Band minimum with Rashba spin–orbit coupling and a Zeeman term, in a centred rectangular lattice with plane group cm

A spin-½ particle in the infinite plane has H = p² + 0.8 p₁σy − 0.8 p₂σx + 0.4 σz + V, where p₁ and p₂ are the components of −i∇ along ∇x and across it (on the side of ∇y), and

V = −2.5 C₁ + 1.5 C₂
C₁ = cos x cos y
C₂ = cos 3x sin y

The coordinates are the phases bᵢ·r of the conventional cell's reciprocal basis, so ∇² = ∂x² + 2∂y², with energies in units of ħ²b₁²/2m. Reciprocal vectors G = (h, j) have integer entries with h + j even, and |G|² = h² + 2j². Bound its least energy E₁ over all Bloch vectors. Γ is the point k = 0.

Bounds are rounded outwards (lower ones down, upper ones up), and squared distances are rounded up. Percentages come from the printed numbers.

Term by term V ≥ −(2.5×1 + 1.5×1) = −4, and subdividing the cell proves V ≥ v = −2.92. First bound E₀, the least energy of p² + V, whose eigenfunction is positive and so fully symmetric.

function | t = p² | mean square
f₁ = 1 | 0 | 1
f₂ = cos x cos y | 3 | 1/4
f₃ = cos 2x | 4 | 1/2
f₄ = cos 2y | 8 | 1/2
f₅ = cos 3x sin y | 11 | 1/4
f₆ = cos 2x cos 2y | 12 | 1/4
f₇ = cos 2x sin 2y | 12 | 1/4
f₈ = cos 4x sin 2y | 24 | 1/4

C₁f₁ = f₂
C₂f₁ = f₅
Vf₁ = −2.5 f₂ + 1.5 f₅
C₁f₂ = (1/4) f₁ + (1/4) f₃ + (1/4) f₄ + (1/4) f₆
C₂f₂ = (1/4) f₇ + (1/4) f₈
Vf₂ = −0.625 f₁ − 0.625 f₃ − 0.625 f₄ − 0.625 f₆ + 0.375 f₇ + 0.375 f₈

Orthogonal to f₁ and f₂, p² + V ≥ t + v ≥ 3 − 2.92 = 0.08. So E = −0.598 is a lower bound if the Schur complement of p² + V − E on f₁ and f₂ is nonnegative. Each other function lowers that by at most the product of its couplings over t + v − E, which leaves [[a, b], [b, c]], with
a = 0.598 − 0.5625/8.678 ≥ 0.5331
c = 0.8995 − 0.1953125/1.678 − 0.1953125/5.678 − 0.1328125/9.678 − (9/256)/21.678 ≥ 0.7333
b = −0.625
As a > 0 and ac ≥ b², E₀ ≥ −0.598. From above, f₁ + u f₂ has energy (−1.25 u + 0.75 u²)/(1 + 0.25 u²), and u = 0.72 gives E₀ ≤ −0.452. More functions give −0.5341 ≤ E₀ ≤ −0.5340.

Without V the least energy is min [p² − √(0.64 p² + 0.16)] = −0.4, so E₁ ≥ −3.320. Multiplying the minimizing spinor plane wave by that eigenfunction gives E₁ ≤ E₀ − 0.4 ≤ −0.934. Completing squares, H = (p₁ + 0.4σy)² + (p₂ − 0.4σx)² − 0.32 + 0.4σz + V. A gauge field, even a matrix one, can't bring the kinetic energy below that of the spinor's modulus, so this diamagnetic inequality gives E₁ ≥ E₀ − 0.32 − 0.4 ≥ −1.255. Or give a share s of p² to the spin terms and the rest to V, and add the two parts' least energies. These rows include the best of s = 0.1, 0.2, …, 0.9:

s | spin part ≥ | lattice part ≥ | E₁ ≥
0.2 | −0.850 | −0.646 | −1.496
0.4 | −0.500 | −0.810 | −1.310
0.6 | −0.417 | −1.063 | −1.480

V's symmetries, with the spin turned to match and time reversed for each reflection, leave 1/2 of the zone, a polygon with corners (1, 0), (−1, 0), (1, 1/4), (0, 3/4) and (−1, 1/4). Keep 134 spinor waves, and use H ≥ p² − 0.8 |p| − 3.32 on the rest, with |p| ≥ |G| − max |k|, in a Schur complement at energy 1.2, to get a lower matrix. Cut the domain into cells, and let μ be the lower matrix's least eigenvalue at k, which is at most the lowest band there. For any point c, μ − |k − c|² is concave in k, so its least value at the corners bounds the whole cell. With rounded entries, eight triangles give E₁ ≥ −1.261:

corners | μ there | c | squared distance to c | least difference
(0, 0), (−1, 0), (0, 1/8) | −1.014, −0.797, −1.009 | (−0.39, 0.05) | 0.158, 0.378, 0.164 | −1.175
(0, 1/8), (−1, 0), (−1, 1/4) | −1.009, −0.797, −0.827 | (−0.42, 0.15) | 0.178, 0.382, 0.357 | −1.187
(0, 1/8), (0, 3/4), (−1, 1/4) | −1.009, −0.827, −0.827 | (−0.36, 0.36) | 0.241, 0.434, 0.434 | −1.261
(1/2, 3/8), (0, 3/4), (0, 1/8) | −0.908, −0.827, −1.009 | (0.03, 0.36) | 0.222, 0.306, 0.112 | −1.133
(1/2, 3/8), (1, 1/4), (0, 3/4) | −0.908, −0.827, −0.827 | (0.5, 0.5) | 0.032, 0.375, 0.375 | −1.202
(1, 0), (0, 0), (0, 1/8) | −0.797, −1.014, −1.009 | (0.39, 0.05) | 0.378, 0.158, 0.164 | −1.175
(1, 0), (1/2, 3/8), (0, 1/8) | −0.797, −0.908, −1.009 | (0.4, 0.08) | 0.373, 0.185, 0.165 | −1.174
(1, 0), (1, 1/4), (1/2, 3/8) | −0.797, −0.827, −0.908 | (0.7, 0.23) | 0.196, 0.091, 0.083 | −0.993

Ritz's value at about (0.008, 0), found by the bisection below, gives E₁ ≤ −1.013932. The slack is the distance to the best upper bound, as a share of E₀ − E₁ ≈ 0.480. Now bisect the worst cell repeatedly, each half keeping its parent's bound if that is better. Here the corner values and distances aren't rounded.

method | E₁ ≥ | slack | time
diamagnetic | −1.255 | 50% | –
sharing, s = 0.4 | −1.310 | 62% | –
three triangles | −1.843 | 173% | 49 ms
eight triangles | −1.257 | 51% | 0.2 s
30 triangles | −1.048 | 7.1% | 0.9 s
120 triangles | −1.013961 | 0.0060% | 3.3 s

So −1.013961 ≤ E₁ ≤ −1.013932. At Γ the band is at least −1.013918, so the minimum isn't there. The spin terms gain between 1.19 and 1.20 times what they do without V. At other couplings:

spin–orbit terms times | E₀ − E₁ | without V | a near-best k
0.5 | [0.418, 0.419] | 0.400 | (0, 0)
1 | [0.479, 0.480] | 0.400 | (0.01, 0)
1.5 | [0.654, 0.662] | 0.471 | (0.63, 0)